Building the Kantorovich potential of six electrons on 11 sites of a simple cubic lattice

A finite lattice model has six electrons, at most one per site. The sites are A (1,0,0), B (0,1,0), C (1,1,0), D (1,2,0), E (2,2,0), F (1,3,0), G (0,1,1), H (1,1,1), J (0,2,1), K (1,2,1), L (0,2,2). The Coulomb pair energy 60/r is rounded to w = 60, 42, 35, 30, 27, 24, 21, 20 at squared distances r² = 1, 2, 3, 4, 5, 6, 8, 9. The mean occupations are ρ = A 0.4, B 0.4, C 0.6, D 0.9, E 0.9, F 0.6, G 0.4, H 0.5, J 0.4, K 0.6, L 0.3. A plan is a mixture of configurations (lists of occupied sites) with these means, and V is the least mean repulsion of any plan. No quantum state with these occupations has less.

The pair energies are
   B  C  D  E  F  G  H  J  K  L
A 42 60 30 27 20 35 42 24 27 20
B    60 42 27 27 60 42 42 35 27
C       60 42 30 42 60 35 42 24
D          60 60 35 42 42 60 27
E             42 24 35 27 42 21
F                24 27 35 42 24
G                   60 60 42 42
H                      42 60 35
J                         60 60
K                            42

Given any potential u on the sites, call a configuration's repulsion minus its sum of u its net energy. If c is the lowest of the 462 net energies, averaging gives V ≥ c + Σ u_i ρ_i. Start from the Fermi–Amaldi potential, 5/6 of Σ_{j≠i} w_ij ρ_j, rounded: u = A 152, B 185, C 209, D 209, E 163, F 165, G 185, H 202, J 191, K 209, L 145. The lowest is ABEFHJ, with c = 501 − 152 − 185 − 163 − 165 − 202 − 191 = −557, so V ≥ −557 + 1114.3 = 557.3.

If every lowest configuration has at most k electrons in a set S, but ρ(S) > k, raising u on S by δ gains δ(ρ(S) − k), until a fuller configuration ties. Each step scans many sets for an S with a large gain. It lists the configurations that are lowest, then one that ties with them soonest and its present net energy. A site written twice counts double, and is raised by 2δ.
1. S = DE has ρ = 1.8 but gets 1 from ABEFHJ. ABDEHL has 2 there, at 519 − 152 − 185 − 209 − 163 − 202 − 145 = −537, so δ = 20. Now u = (152, 185, 209, 229, 183, 165, 185, 202, 191, 209, 145), c = −577, V ≥ 573.3.
2. S = CDHK has ρ = 2.6 but gets at most 2 from ABDEHL, ABEFHJ. BDEHKL has 3 there, at 597 − 185 − 229 − 183 − 202 − 209 − 145 = −556, so δ = 21. Now u = (152, 185, 230, 250, 183, 165, 185, 223, 191, 230, 145), c = −619, V ≥ 585.9.
3. S = DFJK has ρ = 2.5 but gets at most 2 from ABDEHL, BDEHKL. ADEFHJ has 3 there, at 555 − 152 − 250 − 183 − 165 − 223 − 191 = −609, so δ = 10. Now u = (152, 185, 230, 260, 183, 175, 185, 223, 201, 240, 145), c = −639, V ≥ 590.9.
4. S = BCEF has ρ = 2.5 but gets at most 2 from ADEFHJ, ADEHJK, BDEHKL, CDFGKL. BCEFKL has 4 there, at 527 − 185 − 230 − 183 − 175 − 240 − 145 = −631, so δ = 8/2 = 4. Now u = (152, 189, 234, 260, 187, 179, 185, 223, 201, 240, 145), c = −647, V ≥ 592.9.
5. S = ABCDEFG has ρ = 4.2 but gets at most 4 from ADEFHJ, BCEFKL, BDEFHJ, BDEHKL, CDFGKL. ACDFGK has 5 there, at 609 − 152 − 234 − 260 − 179 − 185 − 240 = −641, so δ = 6. Now u = (158, 195, 240, 266, 193, 185, 191, 223, 201, 240, 145), c = −671, V ≥ 594.1.
6. S = CDEHK has ρ = 3.5 but gets 3 from ACDFGK, ADEFHJ, BCEFKL, BDEFHJ, CDFGKL. CDEGKL has 4 there, at 605 − 240 − 266 − 193 − 191 − 240 − 145 = −670, so δ = 1. Now u = (158, 195, 241, 267, 194, 185, 191, 224, 201, 241, 145), c = −674, V ≥ 594.6.
7. S = ABCDEHK has ρ = 4.3 but gets at most 4 from ACDFGK, ADEFHJ, BCEFKL, BDEFHJ, CDEGKL, CDFGKL. ABDEHJ has 5 there, at 566 − 158 − 195 − 267 − 194 − 224 − 201 = −673, so δ = 1. Now u = (159, 196, 242, 268, 195, 185, 191, 225, 201, 242, 145), c = −678, V ≥ 594.9.
8. S = CH has ρ = 1.1 but gets 1 from ABDEHJ, ACDFGK, ADEFHJ, BCEFKL, BDEFHJ, CDEGKL. CDEFHJ has 2 there, at 639 − 242 − 268 − 195 − 185 − 225 − 201 = −677, so δ = 1. Now u = (159, 196, 243, 268, 195, 185, 191, 226, 201, 242, 145), c = −679, V ≥ 595.
9. S = HK has ρ = 1.1 but gets 1 from ABDEHJ, ACDFGK, ADEFHJ, BCEFKL, BDEFHJ, CDEFHJ, CDEGKL. ABDFHK has 2 there, at 598 − 159 − 196 − 268 − 185 − 226 − 242 = −678, so δ = 1. Now u = (159, 196, 243, 268, 195, 185, 191, 227, 201, 243, 145), c = −680, V ≥ 595.1.
10. S = ABCDEEFGHK has ρ = 6.2 but gets 6 from ABDEHJ, ABDFHK, ACDFGK, ADEFHJ, BCEFKL, BDEFHJ, CDEFHJ, CDEGKL. CDEFGK has 7 there, at 647 − 243 − 268 − 195 − 185 − 191 − 243 = −678, so δ = 2. Now u = (161, 198, 245, 270, 199, 187, 193, 229, 201, 245, 145), c = −692, V ≥ 595.5.

The lowest configurations can now be mixed into ρ, and such a plan attains the bound:
probability | configuration | repulsion | sum of u
0.2 | ABDEHJ | 566 | 1258
0.2 | CDEFGK | 647 | 1339
0.2 | CDEGKL | 605 | 1297
0.1 | ABDFHK | 598 | 1290
0.1 | ADEFHJ | 555 | 1247
0.1 | BCEFKL | 527 | 1219
0.1 | CDEFHJ | 639 | 1331
Hence V = 0.2·566 + 0.2·647 + 0.2·605 + 0.1·598 + 0.1·555 + 0.1·527 + 0.1·639 = 595.5, which is 73.22 below the mean field, Σ_{i<j} w_ij ρ_i ρ_j = 668.72. Relative to that 73.22, the gap was 52% initially, 13% after step 2, 1.9% after step 5, 0.68% after step 8 and 0.55% after step 9.

An error in the potential leaves the bound valid, at this price:
change | a lowest configuration | change in c | change in Σ u_i ρ_i | loss
u_D + 5 | ABDEHJ | −5 | 4.5 | 0.5
u_D − 5 | BCEFKL | 0 | −4.5 | 4.5
u_C + 5 | ACDFGK | −5 | 3 | 2
u_C − 5 | ABDEHJ | 0 | −3 | 3
u_K + 5 | ABDFHK | −5 | 3 | 2
u_K − 5 | ABDEHJ | 0 | −3 | 3
u_A + 5 | ABDEHJ | −5 | 2 | 3
u_A − 5 | BCEFKL | 0 | −2 | 2